Three electrons in a row of four wells, in one dimension

Three electrons (ħ = m = 1) move in the continuum on the whole line, in the potential v(x) = −4 exp(−(x + 3.75)²) − 4 exp(−(x + 1.75)²) − 4 exp(−(x − 1.25)²) − 4 exp(−(x − 3.75)²). They have the softened Coulomb repulsion w(r) = 1/√(r² + 0.0625). E is the lowest doublet, and E′ the lowest quartet.

Bounds, including those on v, orbital energies and Onsager's cost, are rounded outwards (lower ones down, upper ones up). Gaps come from the printed numbers.

Cutting the line at ±8 with Neumann conditions can only lower E, and v ≥ −0.001 outside. With one, two or three electrons out there, their repulsion dropped and the rest bounded as below, the energy is at least −6.028 − 0.001 = −6.029, −3.296 − 2 × 0.001 = −3.298 or −3 × 0.001 = −0.003. So a lower bound for |x| < 8 holds on the whole line, up to −6.029.

Inside the cuts, orbitals 1 to 4 have energies of at least −3.296, −2.931, −2.746, −2.705. Dropping w gives E ≥ −2 × 3.296 − 2.931 = −9.523.

Onsager: w is positive definite, so the three electrons with countercharges 0.6, 0.5, 0.4 and 0.4 at −3.75, −1.75, 1.25 and 3.75 have energy ≥ 0, self-terms included. In place of their repulsion, v gains 0.6w(|x + 3.75|) + 0.5w(|x + 1.75|) + 0.4w(|x − 1.25|) + 0.4w(|x − 3.75|), at a cost of ½(3 + 0.6² + 0.5² + 0.4² + 0.4²)w(0) + 0.3w(2) + 0.16w(2.5) + 0.2w(3) + 0.24w(5) + 0.2w(5.5) + 0.24w(7.5) ≤ 8.256. The new levels inside the cuts give E ≥ −2 × 1.626 − 1.593 − 8.256 = −13.101, worse than dropping w.

A preliminary trial state gives E ≤ −8.12. Bazley's inequality w ≥ P[P(w + c)⁻¹P]⁻¹P − c holds for any projection P and shift c > 0. If P keeps the orbital products with energy under the cutoff −8.12 + 3c, all others stay at or above −8.12, and a finite matrix gives the bound. Projected singly, the pairs in the orbitals (1,1,2), even or odd under exchange, would trade means for harmonic means:
pair | number | ⟨w⟩ | 1/⟨1/(w + 0.3)⟩ − 0.3
(1,1) even | 1 | 1.487 | 1.024
(1,2) odd | 1.5 | 0.220 − 0.004 ≈ 0.216 | 0.205
(1,2) even | 0.5 | 0.220 + 0.004 ≈ 0.224 | 0.207
First order is about −9.523 + 1.487 + 1.5 × 0.216 + 0.5 × 0.224 ≈ −7.600. The cutoff −7.22 keeps 30 doublets and gives −8.142. The best trial state's main configurations in the first eight orbitals have these uncertified weights.
orbitals | energy | in that matrix's lowest state | in the best trial state
(1,2,2) | −3.296 − 2 × 2.931 = −9.158 | 0.1395 | 0.4790
(1,3,3) | −3.296 − 2 × 2.746 = −8.788 | 0.0492 | 0.1916
(1,3,4) | −3.296 − 2.746 − 2.705 = −8.747 | 0.0285 | 0.0872
(1,1,2) | −2 × 3.296 − 2.931 = −9.523 | 0.2876 | 0.0863
(1,2,3) | −3.296 − 2.931 − 2.746 = −8.973 | 0.2434 | 0.0423
(1,2,4) | −3.296 − 2.931 − 2.705 = −8.932 | 0.0815 | 0.0247
(1,1,3) | −2 × 3.296 − 2.746 = −9.338 | 0.0707 | 0.0213
all others | – | 0.0996 | 0.0676

Rayleigh–Ritz with walls at ±8 gives upper bounds, and gaps are relative to w's effect, 1.40.
c | cutoff | Neumann states | lower | upper | gap | time
0.3 | −7.22 | 30 | −8.142 | −8.118 | 1.7% | 30 ms
0.7 | −6.02 | 80 | −8.132 | −8.120 | 0.86% | 30 ms
1.5 | −3.62 | 292 | −8.1263 | −8.1234 | 0.21% | 70 ms
3 | 0.88 | 1175 | −8.12492 | −8.12398 | 0.067% | 0.64 s
At the fixed cutoff −3.62, c = 0.075 gives −8.1299, c = 0.75 gives −8.1273, c = 1.5 gives −8.1263 and c = 1.65 gives only the omitted states' −3.62 − 3 × 1.65 = −8.57. Altogether −8.12492 ≤ E ≤ −8.12398.

The same method encloses the other state.
state | bound without w (inside the cuts) | main orbitals and weight | lower | upper | minus E
lowest quartet | −8.973 | (1,2,3), 86% | −8.104281 | −8.104198 | [0.019699, 0.020722]

Other repulsions give:
w | E | E′ − E
0.1/√(r² + 0.0625) | [−9.3357, −9.3344] | [0.45398, 0.45530]
0.25/√(r² + 0.0625) | [−9.0810, −9.0763] | [0.32924, 0.33400]
0.5/√(r² + 0.0625) | [−8.7073, −8.6985] | [0.16925, 0.17820]
1.5/√(r² + 0.0625) | [−7.69982, −7.69932] | [0.00855, 0.00933]